Stability against breakup of charges (+2, +2, −1, −2) of masses (5, 1.5, 1, 1)

Four point charges move in continuous three-dimensional space, with H = Σ pᵢ²/2mᵢ + Σᵢ<ⱼ qᵢqⱼ/rᵢⱼ and ħ = 1. Particles 1 to 4 have charges +2, +2, −1, −2 and masses 5, 1.5, 1, 1. E is the bottom of the spectrum, at zero total momentum. Labels such as 13 name groups of particles. Is there a bound state, and by how much?

All bounds are rounded outwards (lower ones down, upper ones up), with T and the required −V rounded up. Percentages come from the printed numbers and, except the first trial function's, are rounded down.

By the HVZ theorem the continuum starts at the lowest breakup into two fragments. A trial energy proves binding only against lower bounds on those. A fragment with no attraction counts as 0, and a pair with attraction −g/r and ν = 1/mᵢ + 1/mⱼ has −g²/(2ν). Triples are bounded below by a verified local energy (Barta) or by their pairs. Upper bounds come from Gaussians or from their own breakups. Rounded outwards:
13: g = 2, ν = 1.2, energy [−1.6667, −1.6666]
14: g = 4, ν = 1.2, energy [−6.6667, −6.6666]
23: g = 2, ν = 5/3, energy −1.2
24: g = 4, ν = 5/3, energy −4.8
123: [−1.6711, −1.6666], not shown to be below its pair 13
124: [−6.6812, −6.6666], not shown to be below its pair 14
134: [−6.6803, −6.6666], not shown to be below its pair 14
234: [−4.8066, −4.8000], not shown to be below its pair 24

The breakups are:
fragments | their charges | energy
14 + 23 | 0, +1 | [−7.8667, −7.8666]
134 + 2 | −1, +2 | [−6.6803, −6.6666]
124 + 3 | +2, −1 | [−6.6812, −6.6666]
13 + 24 | +1, 0 | [−6.4667, −6.4666]
234 + 1 | −1, +2 | [−4.8066, −4.8000]
123 + 4 | +3, −2 | [−1.6711, −1.6666]
12 + 34 | +4, −3 | 0
The lowest is 14 + 23.

A first trial function is exp(−Σ aᵢⱼrᵢⱼ²), with a₁₃ = 0.0057, a₁₄ = 3.1, a₂₃ = 0.40, a₂₄ = 0.011 and the rest zero. Its kinetic energy is (3/2)Σaν ≈ (3/2)(0.0057 × 1.2 + 3.1 × 1.2 + 0.40 × 5/3 + 0.011 × 5/3) ≈ 6.62. Each ⟨1/r⟩ is √(8/(πΩ)), where Ω is the pair's resistance in a network of conductances aᵢⱼ: Ω₁₂ = 60.31, Ω₁₃ = 61.09, Ω₁₄ = 0.3222, Ω₂₃ = 2.477, Ω₂₄ = 60.21, Ω₃₄ = 60.99. The potential energy is 4 × 0.2055 − 2 × 0.2042 − 4 × 2.811 − 2 × 1.014 − 4 × 0.2057 + 2 × 0.2043 ≈ −13.27. The total, about −6.65, is 15% short of −7.8667.

Sums of such Gaussians, with every aᵢⱼ locally optimized as a random search adds terms, under a growing cap on their widths, give in ball arithmetic the upper bounds U. Margins are relative, and rounded down.
Gaussians | U | margin below −7.8667 | seconds
1 | −6.67 | −15.3% | 0.07
3 | −7.62 | −3.14% | 0.2
8 | −7.84 | −0.340% | 0.6
20 | −7.8649 | −0.0229% | 1.5
60 | −7.8664 | −0.00382% | 3.3
200 | −7.8872 | 0.260% | 13

U first passes −7.8667 with 200 Gaussians. The system is bound, by at least 0.0205. A separate splitting of H into triples gives E ≥ −8.395, so the binding energy is at most 0.529.

In the last trial state (⟨1/r⟩ is rounded so as to raise the energy, and ⟨r⟩ is uncertified):
pairs | qᵢqⱼ | ⟨1/r⟩ | ⟨r⟩ | ⟨r⟩ of the pair alone
12 | +4 | 0.63797 | 2.52 | –
13 | −2 | 0.66808 | 2.58 | 0.900
14 | −4 | 3.1989 | 0.480 | 0.450
23 | −2 | 1.1821 | 1.26 | 1.25
24 | −4 | 0.76410 | 2.49 | 0.625
34 | +2 | 0.61323 | 2.62 | –
Its potential energy is thus V ≤ −15.774, and its kinetic energy is found to be T ≤ 5.3698/m₁ + 0.96006/m₂ + 0.78390/m₃ + 5.3894/m₄. For other masses the same state, best dilated, gives E ≤ −V²/(4T). That proves binding if it's below each breakup whose fragments don't have opposite charges, since a 1/r tail binds any that do. For example:
change | T | E ≤ | those breakups ≥ | verdict
m₁ × 0.8 | 8.1558 | −7.627 | −7.600 (14 + 23) | bound
m₁ × 1.25 | 7.6726 | −8.107 | −8.097 (14 + 23) | bound
m₂ × 0.8 | 8.0474 | −7.729 | −7.758 (14 + 23) | undecided
m₂ × 1.25 | 7.7593 | −8.016 | −7.972 (14 + 23) | bound
m₃ × 0.8 | 8.0833 | −7.695 | −7.711 (14 + 23) | undecided
m₃ × 1.25 | 7.7306 | −8.046 | −8.031 (14 + 23) | bound
m₄ × 0.8 | 9.2347 | −6.735 | −6.718 (14 + 23) | bound
m₄ × 1.25 | 6.8095 | −9.134 | −9.200 (14 + 23) | undecided
At the original masses it's enough that −V ≥ 15.754 > √(4 × 7.8873 × 7.8667). The repulsions add up to at most 3.779 and can only raise thresholds, so they could all be 0.52% stronger.

Suppose that only one level of the trial state's symmetry lay below ρ = −7.8667, which isn't proved. With the state's variance of 2.44 and ρ − U ≥ 0.0205, Temple's inequality would give E ≥ −7.88723 − 2.44/0.0205 ≥ −127, no better than −8.395. A further calculation, which weights the residual by the inverse kinetic energy (Lehmann and Goerisch), would give −8.063. Without the hypothesis, this shows only that some level lies between that value and ρ.